CO₂²⁰⁺ as an unsymmetric line: a lower bound from the local energy of a Jastrow function, built term by term from a shortlist

Two electrons move around these fixed nuclei, with positions (x, y, z) in bohr:
  1: charge 6 at (0, 0, 0.026)
  2: charge 8 at (0, 0, 0.186)
  3: charge 8 at (0, 0, −0.198)
E is the ground-state energy. In atomic units, without the constant repulsion between the nuclei, H = −∇²/2 + V, where ∇ acts on the coordinates of both electrons, u is the distance between them, and V is 1/u plus the sum over electrons and nuclei of −(charge)/(distance). Write Δ for ∇².
A variational calculation with many Gaussians gives −190.154, a little above E (computed). The task is to prove a lower bound without a basis set.

Terms that are alike share a coefficient, and are written as sums:
  Σ is over all the nuclei
  Σ_A is over nucleus 1
  Σ_B is over nucleus 2
  Σ_C is over nucleus 3
  Σ_K is over the pair (1, 2), 0.16 apart
  Σ_L is over the pair (1, 3), 0.22 apart
Inside a sum, a is an electron's distance from the first nucleus and b from the second. So |∇a| = 1 and Δa = 2/a, and c = ∇a·∇b is the cosine of the angle between the directions to the two nuclei. Also r² = x² + y² + z². A term for one electron stands for its sum over both.
Terms for both electrons depend on u and, inside a sum, on the electrons' distances a₁ and a₂ from the nucleus, on Hylleraas's coordinates s = a₁ + a₂ and t = a₁ − a₂, and on the scalar product h of their positions measured from it. In those terms p = a₁a₂, and c is instead h/p, the cosine of the angle between the electrons. Then
  |∇s|² = 2, |∇t|² = 2, |∇u|² = 2, |∇h|² = (s² + t²)/2, ∇s·∇t = 0, ∇s·∇u = s(1 − c)/u, ∇s·∇h = sc, ∇t·∇u = t(1 + c)/u, ∇t·∇h = −tc, ∇u·∇h = −u, Δs = 2s/p, Δt = −2t/p, Δu = 4/u, Δh = 0.
They may also use v = z/√(0.02 + r²) and w = z/(0.02 + r²), with a subscript for the electron.

The local energy of φ = exp(−S) is
  W = Hφ/φ = V + ΔS/2 − |∇S|²/2.
For any state ψ, integration by parts gives ⟨ψ|H − W|ψ⟩ = ∫|∇ψ − ψ∇φ/φ|²/2 ≥ 0, so E ≥ inf W (Barta's inequality). Here S must be finite inside the region. It may have cusps, but no kink across a surface, which would add a delta function to W. W is concave in the coefficients of S, so optimizing them is a convex problem with one constraint for each configuration, and only a few constraints are active. Adding a multiple of f to S changes W at the rate Δf/2 − ∇S·∇f. It can raise the best bound by at most its coefficient times the sum of these rates, weighted by the active constraints' Lagrange multipliers. Limits are for ε → 0⁺. Where W diverges, the constraint is that its leading coefficient is not negative, and the rates are those of that coefficient. The rates use the printed coefficients. Multipliers and optimized values are only computed. The multipliers add up to 1, apart from those where W diverges, and negligible ones are left out. “Proved” means that W ≥ the bound was verified for all configurations by interval arithmetic on boxes, with 1/r as a coordinate far away, and with each pole bounded through its coefficient. In six dimensions that is costly, so only the last S is proved. To keep it affordable, the optimization holds the coefficient of each pole at a nucleus above 0.096, and that of 1/u above 0.15. The proved bound is rounded down, and the gaps and the final percentage come from the printed energies.

Start with S = α Σ_A(a) + β Σ_B(a) + γ Σ_C(a), a product of orbitals on all the nuclei. W's poles at the nuclei must not be negative, so α ≥ 6, β ≥ 8 and γ ≥ 8. But far away all the ∇a are parallel, so |∇S|² tends to at least 968, and the best bound is only −484. S needs each cusp only near its own nucleus.

The first new term comes from a scan of logarithms and reciprocals of sums over the nuclei, with constants sized from the charges and the variational calculation. Every candidate in turn is added, with all the coefficients roughly optimized, and one is picked by how much of the gap to the computed E it closes, with a penalty for its length. The other candidates shown are sampled afterwards, favouring those that gain, but leaving out any that beat it or nearly tie.

Round 1. About 170 candidates are tried for a term δf, including these:
  f = 1/Σ(1/(0.5 + a)), for which, with m for the sum, ∇m = Σ((−1/(0.5 + a)²)∇a), Δm = Σ(2/(0.5 + a)³ − 2/(a(0.5 + a)²)) and Δf = 2|∇m|²/m³ − Δm/m².
  f = ln(Σ_A(exp(−15a)) + Σ_B(exp(−15a)) + 1.5 Σ_C(exp(−15a))).
  f = ln(Σ_A(exp(−15a)) + 1.5 Σ_B(exp(−15a)) + Σ_C(exp(−15a))).
  f = ln(Σ(exp(−8a))), for which, with m for the sum, ∇m = Σ((−8 exp(−8a))∇a), Δm = Σ((64 − 16/a) exp(−8a)) and Δf = Δm/m − |∇m|²/m².
With all the coefficients optimized again:
  f | best δ | bound
  1/Σ(1/(0.5 + a)) | 63 | −202
  ln(Σ_A(exp(−15a)) + Σ_B(exp(−15a)) + 1.5 Σ_C(exp(−15a))) | −0.45 | −210
  ln(Σ_A(exp(−15a)) + 1.5 Σ_B(exp(−15a)) + Σ_C(exp(−15a))) | −0.44 | −209
  ln(Σ(exp(−8a))) | −1.0 | −197
Keep ln(Σ(exp(−8a))), so that S = α Σ_A(a) + β Σ_B(a) + γ Σ_C(a) + δ ln(Σ(exp(−8a))).
Refined further, the optimum has δ ≈ −1.04, γ ≈ 1.54, β ≈ 2.17 and α ≈ 0.332, and before rounding gives inf W ≈ −197 (computed), which leaves a gap of 6.8 to the computed E.
At the optimum, the active constraints are:
  (1) electron 1 at (−0.102, 0, 0.098), 0.12 from nucleus 1; electron 2 at (0.102, 0, 0.098), 0.12 from nucleus 1; u ≈ 0.20: multiplier 0.61
  (2) electron 1 at (−0.001, 0, −0.275), 0.077 from nucleus 3; electron 2 at (0.068, 0, 0.097), 0.098 from nucleus 1; u ≈ 0.38: multiplier 0.39
  (3) electron 1 at (ε, 0, 0.026), on nucleus 1; electron 2 at (0, 0, 0.28), 0.094 from nucleus 2; u ≈ 0.25: εW → α − 5.54δ − 6 (to three digits), multiplier 1.1

Later terms often gain nothing until others are there, so a larger search, which is not shown, first makes a shortlist. From about 270 simple terms, sized in the same way, it adds many to S, picking each to reduce the mean square of W's shortfall below a goal near the computed E. It then drops the least useful of them until 10 are left, and repeats the adding and dropping twice more.
The later rounds go back to the S of round 1, and only decide in what order to add these terms, and when to stop. Each optimizes roughly with every unused one, then fully with the three that look best, and keeps the best of those. Their pairs are tried too, and the best pair is kept instead if it does clearly better and none of the three gains much alone. Only then are the pairs shown, without near-ties. A few other terms are drawn at random for comparison. They are never kept, and are left out if they nearly tie with the best of the three, or beat it.

Round 2. The shortlist has 10 candidates for a term ηf, and these look best:
  f = u/(0.3 + u), Δf = 4/(u(0.3 + u)) − 8/(0.3 + u)² + 4u/(0.3 + u)³.
  f = ln(Σ(1/(0.5 + a)⁴)), for which, with m for the sum, ∇m = Σ((−4/(0.5 + a)⁵)∇a), Δm = Σ(20/(0.5 + a)⁶ − 8/(a(0.5 + a)⁵)) and Δf = Δm/m − |∇m|²/m².
  f = ln(Σ_A(exp(−10a)) + 30 Σ_B(exp(−10a)) + Σ_C(exp(−10a))).
Others, for comparison:
  f = ln(Σ(1/(0.05 + a))), for which, with m for the sum, ∇m = Σ((−1/(0.05 + a)²)∇a), Δm = Σ(2/(0.05 + a)³ − 2/(a(0.05 + a)²)) and Δf = Δm/m − |∇m|²/m².
  f = Σ_L(ln(0.005 + (a − b)²)), Δf = Σ_L(4(a − b)/(a(0.005 + (a − b)²)) − 4(a − b)/(b(0.005 + (a − b)²)) + 4(1 − c)/(0.005 + (a − b)²) + 8(a − b)²(c − 1)/(0.005 + (a − b)²)²).
  f = ln(Σ(1/(0.2 + a)⁴)), for which, with m for the sum, ∇m = Σ((−4/(0.2 + a)⁵)∇a), Δm = Σ(20/(0.2 + a)⁶ − 8/(a(0.2 + a)⁵)) and Δf = Δm/m − |∇m|²/m².
With all the coefficients optimized again:
  f | rates at (1), (2), (3) | weighted sum | best η | bound
  u/(0.3 + u) | −13, −7.8, 0 | −11 | −0.13 | −195.6
  ln(Σ(1/(0.5 + a)⁴)) | 17, 3.8, −5.1 | 6.2 | 0.20 | −196.0
  ln(Σ_A(exp(−10a)) + 30 Σ_B(exp(−10a)) + Σ_C(exp(−10a))) | −23, −8.6, −1.4 | −19 | −0.052 | −196.1
  ln(Σ(1/(0.05 + a))) | 31, 32, −14 | 16 | 0.018 | −196.8
  Σ_L(ln(0.005 + (a − b)²)) | −32, −120, −8.1 | −75 | −0.0040 | −196.7
  ln(Σ(1/(0.2 + a)⁴)) | 73, 34, −17 | 39 | 0.027 | −196.2
Keep u/(0.3 + u), so that S = α Σ_A(a) + β Σ_B(a) + γ Σ_C(a) + δ ln(Σ(exp(−8a))) + ηu/(0.3 + u).
Refined further, the optimum has η ≈ −0.128, δ ≈ −1.06, γ ≈ 1.55, β ≈ 2.16 and α ≈ 0.254, and before rounding gives inf W ≈ −195.6 (computed), which leaves a gap of 5.4.
At the optimum, the active constraints are:
  (1) electron 1 at (−0.095, 0, 0.094), 0.12 from nucleus 1; electron 2 at (0.095, 0, 0.094), 0.12 from nucleus 1; u ≈ 0.19: multiplier 0.5
  (2) electron 1 at (0.001, 0, −0.287), 0.089 from nucleus 3; electron 2 at (0.064, 0, 0.095), 0.094 from nucleus 1; u ≈ 0.39: multiplier 0.5
  (3) electron 1 at (0.04, 0, −0.07), 0.10 from nucleus 1; electron 2 at (0.04 + 0.9ε, −0.4ε, −0.07 − 0.3ε), 0.10 from nucleus 1; u → 0: εW → 6.48η + 0.971 (to three digits), multiplier 1.5
  (4) electron 1 at (ε, 0, 0.026), on nucleus 1; electron 2 at (0, 0, 0.28), 0.094 from nucleus 2; u ≈ 0.25: εW → α − 5.54δ − 6 (to three digits), multiplier 0.38

Round 3. The shortlist has nine candidates for a term ζf, and these look best:
  f = ln(Σ_A(exp(−10a)) + 30 Σ_B(exp(−10a)) + Σ_C(exp(−10a))).
  f = ln(Σ(1/(0.5 + a)⁴)).
  f = ln(Σ_A(exp(−15a)) + 1.5 Σ_B(exp(−15a)) + Σ_C(exp(−15a))).
Others, for comparison:
  f = Σ(u²/(0.5 + s + u)²), Δf = Σ(12/(0.5 + s + u)² − 8s(1 − c)/(0.5 + s + u)³ − 24u/(0.5 + s + u)³ − 4su²/(p(0.5 + s + u)³) + 12su(1 − c)/(0.5 + s + u)⁴ + 24u²/(0.5 + s + u)⁴).
  f = Σ_A(1/((0.03 + a₁²)(0.03 + a₂²))).
  f = ln(Σ(1/(0.5 + a))), for which, with m for the sum, ∇m = Σ((−1/(0.5 + a)²)∇a), Δm = Σ(2/(0.5 + a)³ − 2/(a(0.5 + a)²)) and Δf = Δm/m − |∇m|²/m².
  f = Σ(t²/(0.1 + s + u)²), Δf = Σ(4/(0.1 + s + u)² − 4t²/(p(0.1 + s + u)²) − 8t²(2 + c)/(u(0.1 + s + u)³) − 4st²/(p(0.1 + s + u)³) + 12st²(1 − c)/(u(0.1 + s + u)⁴) + 24t²/(0.1 + s + u)⁴).
With all the coefficients optimized again:
  f | rates at (1), (2), (3), (4) | weighted sum | best ζ | bound
  ln(Σ_A(exp(−10a)) + 30 Σ_B(exp(−10a)) + Σ_C(exp(−10a))) | −37, −1.6, 0, −1.4 | −20 | −0.058 | −194.7
  ln(Σ(1/(0.5 + a)⁴)) | 8.8, 9.4, 0, −5.1 | 7.2 | 0.22 | −194.2
  ln(Σ_A(exp(−15a)) + 1.5 Σ_B(exp(−15a)) + Σ_C(exp(−15a))) | 42, 8.1, 0, −13 | 20 | 0.027 | −195.1
  Σ(u²/(0.5 + s + u)²) | −5.3, −7.6, 0, −0.13 | −6.5 | −0.052 | −195.3
  Σ_A(1/((0.03 + a₁²)(0.03 + a₂²))) | −1900, 6400, 0, 0 | 2300 | no gain (meaning under about 1% of what is left to gain)
  ln(Σ(1/(0.5 + a))) | −0.68, 3.0, 0, −0.82 | 0.85 | 0.90 | −195.0
  Σ(t²/(0.1 + s + u)²) | 16, −1.6, 0, −1.9 | 6.5 | 0.057 | −195.3
Keep ln(Σ(1/(0.5 + a)⁴)), so that S = α Σ_A(a) + β Σ_B(a) + γ Σ_C(a) + δ ln(Σ(exp(−8a))) + ηu/(0.3 + u) + ζ ln(Σ(1/(0.5 + a)⁴)).
Refined further, the optimum has ζ ≈ 0.219, η ≈ −0.128, δ ≈ −1.22, γ ≈ 1.39, β ≈ 2.07 and α ≈ 0.484, and before rounding gives inf W ≈ −194.2 (computed), which leaves a gap of 4.0.
At the optimum, the active constraints are:
  (1) electron 1 at (−0.108, 0, 0.099), 0.13 from nucleus 1; electron 2 at (0.108, 0, 0.099), 0.13 from nucleus 1; u ≈ 0.22: multiplier 0.7
  (2) electron 1 at (0.001, 0, −0.253), 0.055 from nucleus 3; electron 2 at (0.066, 0, 0.108), 0.10 from nucleus 2; u ≈ 0.37: multiplier 0.24
  (3) electron 1 at (−0.02, 0.06, 0.1), 0.097 from nucleus 1; electron 2 at (1/ε, 0, 0.1/ε), far away: multiplier 0.06
  (4) electron 1 at (0.04, 0, −0.07), 0.10 from nucleus 1; electron 2 at (0.04 + 0.9ε, −0.4ε, −0.07 − 0.3ε), 0.10 from nucleus 1; u → 0: εW → 6.48η + 0.971 (to three digits), multiplier 1.8
  (5) electron 1 at (ε, 0, 0.026), on nucleus 1; electron 2 at (0.14, 0, 0.22), 0.14 from nucleus 2; u ≈ 0.24: εW → α − 5.54δ − 5.14ζ − 6 (to three digits), multiplier 1.6
  (6) electron 1 at (ε, 0, −0.198), on nucleus 3; electron 2 at (0.12, 0, 0.13), 0.13 from nucleus 2; u ≈ 0.35: εW → γ − 6.6δ − 6.02ζ − 8 (to three digits), multiplier 0.033

Round 4. The shortlist has eight candidates for a term κf, and these look best:
  f = ln(Σ_A(exp(−10a)) + 30 Σ_B(exp(−10a)) + Σ_C(exp(−10a))).
  f = Σ_A(1/((0.02 + a₁²)(0.02 + a₂²))).
  f = ln(Σ_A(exp(−15a)) + 1.5 Σ_B(exp(−15a)) + Σ_C(exp(−15a))).
Another, for comparison:
  f = Σ_L(1/(a² + b²)), Δf = Σ_L(−12/(a² + b²)² + 8a²/(a² + b²)³ + 8b²/(a² + b²)³ + 16abc/(a² + b²)³).
With all the coefficients optimized again:
  f | rates at (1), (2), (3), (4), (5), (6) | weighted sum | best κ | bound
  ln(Σ_A(exp(−10a)) + 30 Σ_B(exp(−10a)) + Σ_C(exp(−10a))) | −13, −46, 82, 0, −1.4, −5.7 | −18 | −0.080 | −193.6
  Σ_A(1/((0.02 + a₁²)(0.02 + a₂²))) | 34000, 18000, 0, 0, 0, 0 | 28000 | 0.000012 | −194.0
  ln(Σ_A(exp(−15a)) + 1.5 Σ_B(exp(−15a)) + Σ_C(exp(−15a))) | 68, −96, 190, 0, −13, −14 | 15 | 0.038 | −193.9
  Σ_L(1/(a² + b²)) | 700, 1400, 220, 0, 0, 0 | 840 | 0.00019 | −194.1
Keep ln(Σ_A(exp(−10a)) + 30 Σ_B(exp(−10a)) + Σ_C(exp(−10a))), so that S = α Σ_A(a) + β Σ_B(a) + γ Σ_C(a) + δ ln(Σ(exp(−8a))) + ηu/(0.3 + u) + ζ ln(Σ(1/(0.5 + a)⁴)) + κ ln(Σ_A(exp(−10a)) + 30 Σ_B(exp(−10a)) + Σ_C(exp(−10a))).
Refined further, the optimum has κ ≈ −0.0761, ζ ≈ 0.225, η ≈ −0.128, δ ≈ −1.17, γ ≈ 1.31, β ≈ 1.61 and α ≈ 0.677, and before rounding gives inf W ≈ −193.6 (computed), which leaves a gap of 3.4.
At the optimum, the active constraints are:
  (1) electron 1 at (−0.11, 0, 0.11), 0.13 from nucleus 2; electron 2 at (0.12, 0, −0.05), 0.14 from nucleus 1; u ≈ 0.28: multiplier 0.75
  (2) electron 1 at (0, 0, 0.24), 0.054 from nucleus 2; electron 2 at (0.09, 0, −0.05), 0.12 from nucleus 1; u ≈ 0.30: multiplier 0.23
  (3) electron 1 at (0.06, 0.07, 0.09), 0.11 from nucleus 1; electron 2 at (0.6/ε, 0, −0.8/ε), far away: multiplier 0.02
  (4) electron 1 at (ε, 0, 0.026), on nucleus 1; electron 2 at (0.01, 0, 0.24), 0.055 from nucleus 2; u ≈ 0.21: εW → α − 5.54δ − 5.14ζ − 1.4κ − 6 (to three digits), multiplier 2.9
  (5) electron 1 at (0.04, 0, −0.07), 0.10 from nucleus 1; electron 2 at (0.04 + 0.9ε, −0.4ε, −0.07 − 0.3ε), 0.10 from nucleus 1; u → 0: εW → 6.48η + 0.971 (to three digits), multiplier 1.7
  (6) electron 1 at (ε, 0, −0.198), on nucleus 3; electron 2 at (0.12, 0, 0.13), 0.13 from nucleus 2; u ≈ 0.35: εW → γ − 6.6δ − 6.02ζ − 5.71κ − 8 (to three digits), multiplier 0.58

Round 5. The shortlist has seven candidates for a term νf, and these look best:
  f = Σ_A(1/((0.02 + a₁²)(0.02 + a₂²))).
  f = Σ_K(a/(0.3 + b)), Δf = Σ_K(2/(a(0.3 + b)) − 2a/(b(0.3 + b)²) − 2c/(0.3 + b)² + 2a/(0.3 + b)³).
  f = ln(Σ_A(exp(−15a)) + 1.5 Σ_B(exp(−15a)) + Σ_C(exp(−15a))).
Others, for comparison:
  f = z/(0.05 + r²), Δf = 8r²z/(0.05 + r²)³ − 10z/(0.05 + r²)².
  f = Σ_A(h/(0.2 + s)³), Δf = Σ_A(−6hs/(p(0.2 + s)⁴) − 6sc/(0.2 + s)⁴ + 24h/(0.2 + s)⁵).
  f = ln(Σ_A(exp(−6a)) + 0.03 Σ_B(exp(−6a)) + Σ_C(exp(−6a))).
With all the coefficients optimized again:
  f | rates at (1), (2), (3), (4), (5), (6) | weighted sum | best ν | bound
  Σ_A(1/((0.02 + a₁²)(0.02 + a₂²))) | 39000, 39000, 0, 0, 0, 0 | 38000 | 0.000012 | −193.2
  Σ_K(a/(0.3 + b)) | −4.7, −35, 3.3, 2.2, 0, 0 | −5.1 | −0.17 | −193.1
  ln(Σ_A(exp(−15a)) + 1.5 Σ_B(exp(−15a)) + Σ_C(exp(−15a))) | 89, −55, 230, −13, 0, −14 | 13 | 0.030 | −193.4
  z/(0.05 + r²) | 15, 35, −57, 0, 0, 0 | 18 | 0.0095 | −193.6
  Σ_A(h/(0.2 + s)³) | 25, 10, 0, 0, 0, 0 | 21 | 0.0052 | −193.6
  ln(Σ_A(exp(−6a)) + 0.03 Σ_B(exp(−6a)) + Σ_C(exp(−6a))) | 11.5, 37.0, 75.9, −4.72, 0, −4.75 | 2.2 | 0.090 | −193.6
Keep Σ_K(a/(0.3 + b)), so that S = α Σ_A(a) + β Σ_B(a) + γ Σ_C(a) + δ ln(Σ(exp(−8a))) + ηu/(0.3 + u) + ζ ln(Σ(1/(0.5 + a)⁴)) + κ ln(Σ_A(exp(−10a)) + 30 Σ_B(exp(−10a)) + Σ_C(exp(−10a))) + ν Σ_K(a/(0.3 + b)).
Refined further, the optimum has ν ≈ −0.163, κ ≈ −0.158, ζ ≈ 0.189, η ≈ −0.128, δ ≈ −1.07, γ ≈ 1.27, β ≈ 1.01 and α ≈ 1.28, and before rounding gives inf W ≈ −193.12 (computed), which leaves a gap of 3.0.
At the optimum, the active constraints with the largest multipliers, apart from those where W diverges, are:
  (1) electron 1 at (0.068, 0, 0.103), 0.10 from nucleus 1; electron 2 at (0.128, 0, −0.091), 0.17 from nuclei 1 and 3; u ≈ 0.20: multiplier 0.58
  (2) electron 1 at (0.002, 0, 0.275), 0.089 from nucleus 2; electron 2 at (0.102, 0, −0.062), 0.13 from nucleus 1; u ≈ 0.35: multiplier 0.37
  (3) electron 1 at (0.01, 0.07, 0.07), 0.083 from nucleus 1; electron 2 at (0.9/ε, 0, −0.5/ε), far away: multiplier 0.03
  (4) electron 1 at (0, 0, −0.26), 0.062 from nucleus 3; electron 2 at (0.07, 0, 0.09), 0.095 from nucleus 1; u ≈ 0.36: multiplier 0.02

Round 6. The shortlist has six candidates for a term τf, and these look best:
  f = (w₁ − w₂)²/(0.3 + u).
  f = (v₁ − v₂)²/(0.2 + u).
  f = ln(Σ_A(exp(−15a)) + 1.5 Σ_B(exp(−15a)) + Σ_C(exp(−15a))).
Another, for comparison:
  f = Σ_B(h/(0.5 + s)²), Δf = Σ_B(−4hs/(p(0.5 + s)³) − 4sc/(0.5 + s)³ + 12h/(0.5 + s)⁴).
With all the coefficients optimized again:
  f | best τ | bound
  (w₁ − w₂)²/(0.3 + u) | −0.00020 | −192.79
  (v₁ − v₂)²/(0.2 + u) | −0.0046 | −192.74
  ln(Σ_A(exp(−15a)) + 1.5 Σ_B(exp(−15a)) + Σ_C(exp(−15a))) | 0.034 | −192.66
  Σ_B(h/(0.5 + s)²) | no gain
Keep ln(Σ_A(exp(−15a)) + 1.5 Σ_B(exp(−15a)) + Σ_C(exp(−15a))), so that S = α Σ_A(a) + β Σ_B(a) + γ Σ_C(a) + δ ln(Σ(exp(−8a))) + ηu/(0.3 + u) + ζ ln(Σ(1/(0.5 + a)⁴)) + κ ln(Σ_A(exp(−10a)) + 30 Σ_B(exp(−10a)) + Σ_C(exp(−10a))) + ν Σ_K(a/(0.3 + b)) + τ ln(Σ_A(exp(−15a)) + 1.5 Σ_B(exp(−15a)) + Σ_C(exp(−15a))).
Refined further, the optimum has τ ≈ 0.0332, ν ≈ −0.158, κ ≈ −0.15, ζ ≈ 0.19, η ≈ −0.128, δ ≈ −1.16, γ ≈ 1.19, β ≈ 0.966 and α ≈ 1.19, and before rounding gives inf W ≈ −192.66 (computed), which leaves a gap of 2.5.
At the optimum, the active constraints with the largest multipliers, apart from those where W diverges, are:
  (1) electron 1 at (0.083, 0, 0.136), 0.097 from nucleus 2; electron 2 at (0.144, 0, −0.143), 0.15 from nucleus 3; u ≈ 0.29: multiplier 0.66
  (2) electron 1 at (0.082, 0, 0.15), 0.090 from nucleus 2; electron 2 at (0.112, 0, −0.056), 0.14 from nucleus 1; u ≈ 0.21: multiplier 0.22
  (3) electron 1 at (0, 0, 0.27), 0.084 from nucleus 2; electron 2 at (0.09, 0, −0.03), 0.11 from nucleus 1; u ≈ 0.31: multiplier 0.1
  (4) electron 1 at (0.08, 0.01, 0.01), 0.082 from nucleus 1; electron 2 at (−0.3/ε, 0, 0.9/ε), far away: multiplier 0.02

Round 7. The shortlist has five candidates for a term ξf, and these look best:
  f = (v₁ − v₂)²/(0.2 + u).
  f = Σ_A(1/((0.02 + a₁²)(0.02 + a₂²))).
  f = (w₁ − w₂)²/(0.3 + u).
Another, for comparison:
  f = Σ_L(ln(0.005 + (a − b)²)).
With all the coefficients optimized again:
  f | best ξ | bound
  (v₁ − v₂)²/(0.2 + u) | −0.0042 | −192.29
  Σ_A(1/((0.02 + a₁²)(0.02 + a₂²))) | 0.000012 | −192.42
  (w₁ − w₂)²/(0.3 + u) | −0.00016 | −192.47
  Σ_L(ln(0.005 + (a − b)²)) | no gain
Keep (v₁ − v₂)²/(0.2 + u), so that S = α Σ_A(a) + β Σ_B(a) + γ Σ_C(a) + δ ln(Σ(exp(−8a))) + ηu/(0.3 + u) + ζ ln(Σ(1/(0.5 + a)⁴)) + κ ln(Σ_A(exp(−10a)) + 30 Σ_B(exp(−10a)) + Σ_C(exp(−10a))) + ν Σ_K(a/(0.3 + b)) + τ ln(Σ_A(exp(−15a)) + 1.5 Σ_B(exp(−15a)) + Σ_C(exp(−15a))) + ξ(v₁ − v₂)²/(0.2 + u).
Refined further, the optimum has ξ ≈ −0.00416, τ ≈ 0.0326, ν ≈ −0.186, κ ≈ −0.171, ζ ≈ 0.194, η ≈ −0.128, δ ≈ −1.15, γ ≈ 1.2, β ≈ 0.724 and α ≈ 1.33, and before rounding gives inf W ≈ −192.29 (computed), which leaves a gap of 2.1.
At the optimum, the active constraints with the largest multipliers, apart from those where W diverges, are:
  (1) electron 1 at (−0.08, 0.001, 0.135), 0.095 from nucleus 2; electron 2 at (0.156, 0, −0.145), 0.16 from nucleus 3; u ≈ 0.37: multiplier 0.64
  (2) electron 1 at (0.12, 0, 0), 0.12 from nucleus 1; electron 2 at (−0.12, 0, 0), 0.12 from nucleus 1; u ≈ 0.24: multiplier 0.22
  (3) electron 1 at (0.046, 0, 0.044), 0.049 from nucleus 1; electron 2 at (0.008, 0, 0.25), 0.064 from nucleus 2; u ≈ 0.21: multiplier 0.09
  (4) electron 1 at (0, 0, 0.24), 0.054 from nucleus 2; electron 2 at (0.11, 0, −0.02), 0.12 from nucleus 1; u ≈ 0.28: multiplier 0.02

Round 8. The shortlist has four candidates for a term θf, and these look best:
  f = (w₁ − w₂)²/(0.3 + u).
  f = Σ_L(a/(0.03 + b)), Δf = Σ_L(2/(a(0.03 + b)) − 2a/(b(0.03 + b)²) − 2c/(0.03 + b)² + 2a/(0.03 + b)³).
  f = Σ_A(1/((0.02 + a₁²)(0.02 + a₂²))).
Others, for comparison:
  f = Σ_B(1/(0.005 + a²)), Δf = Σ_B(8a²/(0.005 + a²)³ − 6/(0.005 + a²)²).
  f = z/(0.05 + r²).
With all the coefficients optimized again:
  f | best θ | bound
  (w₁ − w₂)²/(0.3 + u) | 0.00042 | −192.07
  Σ_L(a/(0.03 + b)) | −0.00026 | −192.23
  Σ_A(1/((0.02 + a₁²)(0.02 + a₂²))) | 0.0000087 | −192.16
  Σ_B(1/(0.005 + a²)) | 0.000034 | −192.22
  z/(0.05 + r²) | −0.0078 | −192.19
Keep (w₁ − w₂)²/(0.3 + u), so that S = α Σ_A(a) + β Σ_B(a) + γ Σ_C(a) + δ ln(Σ(exp(−8a))) + ηu/(0.3 + u) + ζ ln(Σ(1/(0.5 + a)⁴)) + κ ln(Σ_A(exp(−10a)) + 30 Σ_B(exp(−10a)) + Σ_C(exp(−10a))) + ν Σ_K(a/(0.3 + b)) + τ ln(Σ_A(exp(−15a)) + 1.5 Σ_B(exp(−15a)) + Σ_C(exp(−15a))) + ξ(v₁ − v₂)²/(0.2 + u) + θ(w₁ − w₂)²/(0.3 + u).
Refined further, the optimum has θ ≈ 0.000417, ξ ≈ −0.0135, τ ≈ 0.0471, ν ≈ −0.19, κ ≈ −0.177, ζ ≈ 0.17, η ≈ −0.128, δ ≈ −1.15, γ ≈ 1.2, β ≈ 0.691 and α ≈ 1.37, and before rounding gives inf W ≈ −192.07 (computed), which leaves a gap of 1.9.
At the optimum, the active constraints with the largest multipliers, apart from those where W diverges, are:
  (1) electron 1 at (−0.07, 0, 0.14), 0.084 from nucleus 2; electron 2 at (0.15, 0, −0.17), 0.15 from nucleus 3; u ≈ 0.38: multiplier 0.27
  (2) electron 1 at (0.136, 0, 0), 0.14 from nucleus 1; electron 2 at (−0.136, 0, 0), 0.14 from nucleus 1; u ≈ 0.27: multiplier 0.26
  (3) electron 1 at (0.042, 0, 0.048), 0.047 from nucleus 1; electron 2 at (0.226, 0, 0.013), 0.23 from nucleus 1; u ≈ 0.19: multiplier 0.16
  (4) electron 1 at (−0.075, 0, 0.143), 0.086 from nucleus 2; electron 2 at (0.126, 0, −0.027), 0.14 from nucleus 1; u ≈ 0.26: multiplier 0.14

Round 9. The shortlist has three candidates for a term ωf:
  f = Σ_A(1/((0.02 + a₁²)(0.02 + a₂²))).
  f = Σ_C(ln(0.03 + a)), Δf = Σ_C(2/(a(0.03 + a)) − 1/(0.03 + a)²).
  f = Σ_L(a/(0.03 + b)).
With all the coefficients optimized again:
  f | best ω | bound
  Σ_A(1/((0.02 + a₁²)(0.02 + a₂²))) | 0.0000073 | −191.97
  Σ_C(ln(0.03 + a)) | 0.0024 | −192.03
  Σ_L(a/(0.03 + b)) | −0.00029 | −192.00
Some pairs, as ωf + σg:
  f | g | best ω, σ | bound
  Σ_A(1/((0.02 + a₁²)(0.02 + a₂²))) | Σ_L(a/(0.03 + b)) | 0.0000067, −0.00025 | −191.90
  Σ_L(a/(0.03 + b)) | Σ_C(ln(0.03 + a)) | −0.0056, −0.024 | −191.83
  Σ_A(1/((0.02 + a₁²)(0.02 + a₂²))) | Σ_C(ln(0.03 + a)) | 0.0000069, 0.0020 | −191.92
Keep Σ_L(a/(0.03 + b)) and Σ_C(ln(0.03 + a)), so that S = α Σ_A(a) + β Σ_B(a) + γ Σ_C(a) + δ ln(Σ(exp(−8a))) + ηu/(0.3 + u) + ζ ln(Σ(1/(0.5 + a)⁴)) + κ ln(Σ_A(exp(−10a)) + 30 Σ_B(exp(−10a)) + Σ_C(exp(−10a))) + ν Σ_K(a/(0.3 + b)) + τ ln(Σ_A(exp(−15a)) + 1.5 Σ_B(exp(−15a)) + Σ_C(exp(−15a))) + ξ(v₁ − v₂)²/(0.2 + u) + θ(w₁ − w₂)²/(0.3 + u) + ω Σ_L(a/(0.03 + b)) + σ Σ_C(ln(0.03 + a)).
Refined further, the optimum has σ ≈ −0.0241, ω ≈ −0.00559, θ ≈ 0.000344, ξ ≈ −0.0122, τ ≈ 0.0505, ν ≈ −0.22, κ ≈ −0.18, ζ ≈ 0.163, η ≈ −0.128, δ ≈ −1.15, γ ≈ 1.22, β ≈ 0.65 and α ≈ 1.49, and before rounding gives inf W ≈ −191.83 (computed), which leaves a gap of 1.7.
The search went on, but no later round gained much, so the rest of the shortlist is left unused.

With the coefficients rounded one at a time, optimizing the rest again, and with room left for the interval arithmetic,
  S = 1.477 Σ_A(a) + 0.66 Σ_B(a) + 1.219 Σ_C(a) − 1.15 ln(Σ(exp(−8a))) − 0.127u/(0.3 + u) + 0.166 ln(Σ(1/(0.5 + a)⁴)) − 0.18 ln(Σ_A(exp(−10a)) + 30 Σ_B(exp(−10a)) + Σ_C(exp(−10a))) − 0.22 Σ_K(a/(0.3 + b)) + 0.05 ln(Σ_A(exp(−15a)) + 1.5 Σ_B(exp(−15a)) + Σ_C(exp(−15a))) − 0.011(v₁ − v₂)²/(0.2 + u) + 0.0003(w₁ − w₂)²/(0.3 + u) − 0.006 Σ_L(a/(0.03 + b)) − 0.024 Σ_C(ln(0.03 + a))
is proved to give E ≥ −192.4. Less room was tried first, but a trial run of the proof failed or looked too costly. Without the electrons' repulsion the energy would be −195.63 (computed), so the bound recovers about 59% of what the repulsion adds.